Lowest energy at 5/2 flux quanta per cell in an oblique lattice with plane group p1

A spinless charge in the infinite plane has H = (−i∇ − A)² + V, with

V = −0.1 C₁ − 0.1 C₂ − 0.1 C₃
C₁ = cos x
C₂ = sin y
C₃ = cos(x − y)

The coordinates are the phases bᵢ·r of the cell's reciprocal basis, so ∇² = ∂x² + 0.5∂x∂y + 1.25∂y², with energies in units of ħ²b₁²/2m. Reciprocal vectors G = (h, j) have integer entries, and |G|² = h² + 0.5hj + 1.25j². Lengths are in units of 1/b₁. The field B = curl A is uniform, and B times the cell's area is 2π × 5/2. Bound the bottom E₀ of the spectrum.

Bounds are rounded outwards (lower ones down, upper ones up) unless marked ≈, and the factors exp(−X/2) and √(1 − exp(−X)) below are rounded up. Percentages come from the printed numbers.

The cell's area is 4π²/√1.1875, so B ≈ 0.433587696, and without V the Landau levels are (2n + 1)B. Term by term V ≥ −(0.1×1 + 0.1×1 + 0.1×1) = −0.3, and subdividing the cell proves V ≥ v = −0.26. Hence E₀ ≥ B + v ≥ 0.1735. By the diamagnetic inequality, E₀ is also at least its value with no field, which plane waves put above −0.0119. To mix the two, let K = (−i∇ − A)² ≥ B and write H = 0.9K + (0.1K + V). The bracket is at least the bottom of −0.1∇² + V, which plane waves put above −0.0978. So E₀ ≥ 0.9B − 0.0978 ≥ 0.2924, better than either.

Let P project on the lowest Landau level. It turns a wave exp(iG·r) into exp(−X/2) times a unitary, with X = |G|²/2B. These are the waves of V and V²:

wave | G² | sum of coefficients' sizes ≤ | X | exp(−X/2) ≤
C₁ | 1 | 1 | 1.153 | 0.562
C₂ | 1.25 | 1 | 1.441 | 0.487
C₃ | 1.75 | 1 | 2.018 | 0.365
C₄ = sin x | 1 | 1 | 1.153 | 0.562
C₅ = cos y | 1.25 | 1 | 1.44 | 0.487
C₆ = sin(x − y) | 1.75 | 1 | 2.02 | 0.365
C₇ = sin(x + y) | 2.75 | 1 | 3.17 | 0.205
C₈ = cos 2x | 4 | 1 | 4.61 | 0.100
C₉ = cos(2x − y) | 4.25 | 1 | 4.90 | 0.087
C₁₀ = sin(x − 2y) | 5 | 1 | 5.77 | 0.056
C₁₁ = cos 2y | 5 | 1 | 5.77 | 0.056
C₁₂ = cos(2x − 2y) | 7 | 1 | 8.07 | 0.018

So ‖PVP‖ ≤ 0.1×0.562 + 0.1×0.487 + 0.1×0.365 = 0.1414. Each wave leaks out of the level with amplitude √(1 − exp(−X)), so the squared coupling to higher levels is at most (0.1×0.828 + 0.1×0.874 + 0.1×0.932)² ≤ 0.0694. It's also at most ‖PV²P‖, and
V² = 0.015 + 0.01 C₄ + 0.01 C₅ − 0.01 C₆ + 0.01 C₇ + 0.005 C₈ + 0.01 C₉ − 0.01 C₁₀ − 0.005 C₁₁ + 0.005 C₁₂
makes that at most 0.015 + 0.01×0.562 + 0.01×0.487 + 0.01×0.365 + 0.01×0.205 + 0.005×0.1 + 0.01×0.087 + 0.01×0.056 + 0.005×0.056 + 0.005×0.018 ≤ 0.0335. The two blocks of H are at least B − 0.1414 ≥ 0.29218 and 3B + v ≥ 1.04076. The 2×2 matrix with that diagonal and squared coupling 0.0335 gives E₀ ≥ 0.2498, which is no improvement. From above, the level's Gaussian state damps each wave by exp(−X). Centred at (1/6, 1/3)π, where C₁ ≈ 0.866, C₂ ≈ 0.866 and C₃ ≈ 0.866, it gives E₀ ≤ 0.3743.

The unitaries for (1, 0) and (0, 1) commute up to exp(±2πi × 2/5), so they reduce to 5×5 clock and shift matrices, times phases exp(iθ₁) and exp(iθ₂). Now let P keep N levels. At each θ, Ritz's method gives an upper bound. Any E < (2N + 1)B + v is a lower one if no eigenvalue falls below it on subtracting [PV²P − (PVP)²]/[(2N + 1)B + v − E] (Schur). The best state's energy is stationary in θ, so a grid of half-spacing δ misses it by at most ½Σ|V(G)|(|h| + |j|)²δ² ≈ 0.300δ², an allowance that the lower bounds include.

N | (2N + 1)B + v | E₀ ≥ | E₀ ≤ | width/(B − E₀) | allowance for θ | time
1 | 1.04 | 0.3424 | 0.3594 | 21% | 0.00037 | 0.1 s
2 | 1.91 | 0.3500 | 0.3552 | 6.3% | 4.1×10⁻⁵ | 0.3 s
4 | 3.64 | 0.35134 | 0.35180 | 0.56% | 4.5×10⁻⁶ | 0.4 s
8 | 7.11 | 0.3514022 | 0.3514089 | 0.0082% | 4.5×10⁻⁶ | 0.8 s
20 | 17.52 | 0.3514023 | 0.3514069 | 0.0056% | 4.5×10⁻⁶ | 4.5 s

So 0.3514023 ≤ E₀ ≤ 0.3514069, and the lattice lowers the energy by between 0.0821807 and 0.0821854. The lowest level's upper bound alone finds 90% of the proved 0.0821807. At other fields:

flux quanta | B | E₀ | B − E₀
0 | 0 | [−0.0119, −0.0118] | [0.0118, 0.0119]
2 | 0.34687 | [0.2749, 0.2752] | [0.0716, 0.0720]
5/2 | 0.433587696 | [0.3514023, 0.3514069] | [0.0821807, 0.0821854]
6 | 1.04061 | [0.8954, 0.8958] | [0.1448, 0.1453]